A sum of squares for a Heisenberg magnet on a graph of six sites and eight bonds

Site i has spin sᵢ and spin vector Sᵢ (ħ = 1). Enclose the lowest eigenvalue E₀ of
  (a) H = 3S₁·S₂ − S₂·S₃ − S₂·S₄ − S₂·S₅ − S₂·S₆ + 3S₃·S₆ + 3S₄·S₅ + 2S₅·S₆, with all spins 1/2
  (b) H = S₁·S₂ + S₂·S₃ + S₂·S₄ + S₂·S₅ + S₂·S₆ + S₃·S₆ + S₄·S₅ + S₅·S₆, with all spins 1/2

Bounds are rounded outwards (lower ones down, upper ones up). Percentages come from the rounded numbers as printed.

(a) The aim is to write the energy as a constant plus squares A†A, whose means cannot be negative. Write [i j] for 4Sᵢ·Sⱼ. For spins ½, [i j]² = 3 − 2[i j] and [i j][j k] + [j k][i j] = 2[i k]. H is unchanged by the site permutation (3 4)(5 6). Average the ground state over the group that this generates, and write ≃ between operators that then have equal means. Let K = 4H ≃ 3[1 2] − 2[2 3] − 2[2 5] + 6[3 6] + 2[5 6], and take
  A₁ = 9 + 3[3 6] + [5 6]
    A₁² = 111 + 36[3 6] + 16[5 6] + 6[3 5]
  A₂ = [2 3] + [2 4] + [2 5] + [2 6]
    A₂² = 12 − 2[2 3] + 2[3 4] + 2[3 5] + 2[3 6] − 2[2 4] + 2[4 5] + 2[4 6] − 2[2 5] + 2[5 6] − 2[2 6] ≃ 12 − 4[2 3] + 2[3 4] + 4[3 5] + 4[3 6] − 4[2 5] + 2[5 6]
  A₃ = 2[3 4] + 3[4 6]
    A₃² = 39 − 8[3 4] + 12[3 6] − 18[4 6] ≃ 39 − 8[3 4] + 12[3 6] − 18[3 5]
Let W = A₁² + 8A₂² + 2A₃², and compare it with the energy term by term:
operator | coefficient in W | in 16K
[1 2] | 0 | 48
[2 3] | 8·(−4) = −32 | −32
[2 5] | 8·(−4) = −32 | −32
[3 6] | 36 + 8·4 + 2·12 = 92 | 96
[5 6] | 16 + 8·2 = 32 | 32
[3 5] | 6 + 8·4 + 2·(−18) = 2 | 0
[3 4] | 8·2 + 2·(−8) = 0 | 0
1 | 111 + 8·12 + 2·39 = 285 | 0
So 16K ≃ W − 285 + 48[1 2] + 4[3 6] − 2[3 5]. As ⟨W⟩ ≥ 0 and each bracket is −3 or 1, 4E₀ ≥ (−285 − 144 − 12 − 2)/16 = −443/16 = −27.6875.

For an upper bound, take −a + 4b, where a = (1,2)(3,4)(5,6), b = (1,2)(3,6)(4,5) are products of singlets (↑↓ − ↓↑)/√2. Between two of them, Sᵢ·Sⱼ is −3/4 or 3/4 times the overlap if their bonds link i to j in an odd or even number of steps, and otherwise 0. So
  ⟨a|H|a⟩ = (3/4)(−3 − 2) = −15/4
  ⟨a|b⟩ = −1/2, ⟨a|H|b⟩ = (−3/8)(−3 − 3 − 3 − 2) = 33/8
  ⟨b|H|b⟩ = (3/4)(−3 − 3 − 3) = −27/4
and ⟨H⟩ = [−15/4 − 8·(33/8) + 16·(−27/4)]/[1 − 8·(−1/2) + 16] = −193/28 ≤ −6.8928.

Hence −6.9219 ≤ E₀ ≤ −6.8928, a gap of 0.42% of the trial energy's depth below the spectrum's mean (at 0). Numerically (uncertified) E₀ ≈ −6.8958, so the lower bound has 90% of the slack.

(b) Average as before. Let K = 4H ≃ [1 2] + 2[2 3] + 2[2 5] + 2[3 6] + [5 6], and take
  A₁ = 5 + [3 6] + [4 5] + [5 6]
    A₁² = 34 + 8[3 6] + 8[4 5] + 8[5 6] + 2[3 6][4 5] + 2[3 5] + 2[4 6] ≃ 34 + 16[3 6] + 8[5 6] + 2[3 6][4 5] + 4[3 5]
  A₂ = 1 − 2[1 3] − [1 4] − [1 5] − 2[1 6]
    A₂² = 31 − 12[1 3] − 4[1 4] − 4[1 5] − 12[1 6] + 4[3 4] + 4[3 5] + 8[3 6] + 2[4 5] + 4[4 6] + 4[5 6] ≃ 31 − 16[1 3] − 16[1 5] + 4[3 4] + 8[3 5] + 10[3 6] + 4[5 6]
  A₃ = 2 − 2[3 4] − 4[3 5] − [3 6] + [4 5]
    A₃² = 70 − 24[3 4] − 52[3 5] − 6[3 6] + 18[4 5] + 4[4 6] + 8[5 6] − 2[3 6][4 5] ≃ 70 − 24[3 4] − 48[3 5] + 12[3 6] + 8[5 6] − 2[3 6][4 5]
  A₄ = 7 + 2[1 2] + 2[2 3] + 2[2 4] + 2[2 5] + 2[2 6]
    A₄² = 109 + 20[1 2] + 20[2 3] + 20[2 4] + 20[2 5] + 20[2 6] + 8[1 3] + 8[1 4] + 8[1 5] + 8[1 6] + 8[3 4] + 8[3 5] + 8[3 6] + 8[4 5] + 8[4 6] + 8[5 6] ≃ 109 + 20[1 2] + 40[2 3] + 40[2 5] + 16[1 3] + 16[1 5] + 8[3 4] + 16[3 5] + 16[3 6] + 8[5 6]
Let W = A₁² + 2A₂² + A₃² + 2A₄²:
operator | in W | in 40K
[1 2] | 2·20 = 40 | 40
[2 3] | 2·40 = 80 | 80
[2 5] | 2·40 = 80 | 80
[3 6] | 16 + 2·10 + 12 + 2·16 = 80 | 80
[5 6] | 8 + 2·4 + 8 + 2·8 = 40 | 40
[3 6][4 5] | 2 − 2 = 0 | 0
[3 5] | 4 + 2·8 − 48 + 2·16 = 4 | 0
[1 3] | 2·(−16) + 2·16 = 0 | 0
[1 5] | 2·(−16) + 2·16 = 0 | 0
[3 4] | 2·4 − 24 + 2·8 = 0 | 0
1 | 34 + 2·31 + 70 + 2·109 = 384 | 0
So 40K ≃ W − 384 − 4[3 5]. Thus 4E₀ ≥ (−384 − 4)/40 = −97/10 = −9.7.

For an upper bound, take −a + 3b, where a = (1,2)(3,4)(5,6), b = (1,2)(3,6)(4,5). So
  ⟨a|H|a⟩ = (3/4)(−1 − 1) = −3/2
  ⟨a|b⟩ = −1/2, ⟨a|H|b⟩ = (−3/8)(−1 − 1 − 1 − 1) = 3/2
  ⟨b|H|b⟩ = (3/4)(−1 − 1 − 1) = −9/4
and ⟨H⟩ = [−3/2 − 6·(3/2) + 9·(−9/4)]/[1 − 6·(−1/2) + 9] = −123/52 ≤ −2.3653.

Hence −2.425 ≤ E₀ ≤ −2.3653, a gap of 2.5% of the trial energy's depth below the spectrum's mean (at 0). Numerically E₀ ≈ −2.3660, so the lower bound has 99% of the slack.